Three spinless fermions in a tilted box with two barriers, in one dimension

Three spinless fermions (ħ = m = 1) move in the continuum between hard walls at x = ±3, in the potential v(x) = 0.5χ[−1.25, −0.75] + 0.5x + 4χ[0.5, 1.5], where χ is 1 on its interval and 0 elsewhere. They have the Gaussian repulsion w(r) = exp(−r²). E is the lowest level, and E′ the second level.

Bounds, including those on one-particle levels and Onsager's cost, are rounded outwards (lower ones down, upper ones up). Tabulated gaps come from the printed numbers.

The lowest one-particle levels are:
orbital | free wavenumber | energy to first order in v | certified at least
1 | (1/6)π | 0.137 + 1.047 | −0.229
2 | (1/3)π | 0.548 + 1.004 | 0.871
3 | (1/2)π | 1.234 + 0.246 | 2.357
4 | (2/3)π | 2.193 + 0.863 | 2.572
5 | (5/6)π | 3.427 + 0.787 | 4.551
Dropping w gives E ≥ −0.229 + 0.871 + 2.357 = 2.999.

Onsager: w is positive definite, so the three particles with countercharges 1, 0.9 and 0.8 at −2, −0.5 and 2 have energy ≥ 0, self-terms included. In place of their repulsion, v gains w(|x + 2|) + 0.9w(|x + 0.5|) + 0.8w(|x − 2|), at a cost of ½(3 + 1² + 0.9² + 0.8²)w(0) + 0.9w(1.5) + 0.72w(2.5) + 0.8w(4) ≤ 2.822. The new levels give E ≥ 0.802 + 1.746 + 3.080 − 2.822 = 2.806, worse than dropping w.

A preliminary trial state gives E ≤ 3.26. Bazley's inequality w ≥ P[P(w + c)⁻¹P]⁻¹P − c holds for any projection P and shift c > 0. If P keeps the orbital products with energy under the cutoff 3.26 + 3c, all others stay at or above 3.26, and a finite matrix gives the bound. Projected singly, the pairs in the orbitals (1,2,3), even or odd under exchange, would trade means for harmonic means:
pair | number | ⟨w⟩ | 1/⟨1/(w + 0.5)⟩ − 0.5
(1,2) odd | 1 | 0.389 − 0.185 ≈ 0.204 | 0.149
(1,3) odd | 1 | 0.099 − 0.028 ≈ 0.071 | 0.040
(2,3) odd | 1 | 0.120 − 0.038 ≈ 0.082 | 0.049
First order is about 2.999 + 0.204 + 0.071 + 0.082 ≈ 3.356. The cutoff 4.76 keeps three states and gives 3.211. The best trial state's main configurations in the first eight orbitals have these uncertified weights.
orbitals | energy | in that matrix's lowest state | in the best trial state
(1,2,3) | −0.229 + 0.871 + 2.357 = 2.999 | 0.8860 | 0.8664
(1,2,4) | −0.229 + 0.871 + 2.572 = 3.214 | 0.1135 | 0.1295
(2,3,4) | 0.871 + 2.357 + 2.572 = 5.800 | left out | 0.0027
(1,3,4) | −0.229 + 2.357 + 2.572 = 4.700 | 0.0005 | 0.0006
all others | – | under 0.0005 | 0.0008

Rayleigh–Ritz gives upper bounds, and gaps are relative to w's effect, 0.259.
c | cutoff | states | lower | upper | gap | time
0.5 | 4.76 | 3 | 3.211 | 3.270 | 23% | 40 ms
1.5 | 7.76 | 8 | 3.250 | 3.261 | 4.2% | 40 ms
3 | 12.26 | 27 | 3.2569 | 3.2581 | 0.46% | 40 ms
7 | 24.26 | 113 | 3.25757 | 3.25780 | 0.089% | 60 ms
15 | 48.26 | 393 | 3.25757 | 3.25780 | 0.089% | 0.13 s
30 | 93.26 | 1196 | 3.25757 | 3.25780 | 0.089% | 0.87 s
At the fixed cutoff 48.26, c = 0.75 gives 3.25757, c = 7.5 gives 3.25757, c = 15 gives 3.25757 and c = 16.5 gives only the omitted states' 48.26 − 3 × 16.5 = −1.24. Altogether 3.25757 ≤ E ≤ 3.25780. Even without w, the enclosures of the orbital energies would leave a gap of 0.00022.

The same method encloses the other states.
state | bound without w | main orbitals and weight | lower | upper | minus E
second level | 3.214 | (1,2,4), 86% | 3.92025 | 3.92045 | [0.66245, 0.66288]
third level | 4.700 | (1,3,4), 99% | 5.03703 | 5.03731 | [1.77923, 1.77974]

Other repulsions give:
w | E | E′ − E
0.1 exp(−r²) | [3.03347, 3.03370] | [0.24740, 0.24780]
0.25 exp(−r²) | [3.07773, 3.07797] | [0.30701, 0.30742]
0.5 exp(−r²) | [3.14270, 3.14294] | [0.42011, 0.42053]
1.5 exp(−r²) | [3.36197, 3.36220] | [0.90781, 0.90825]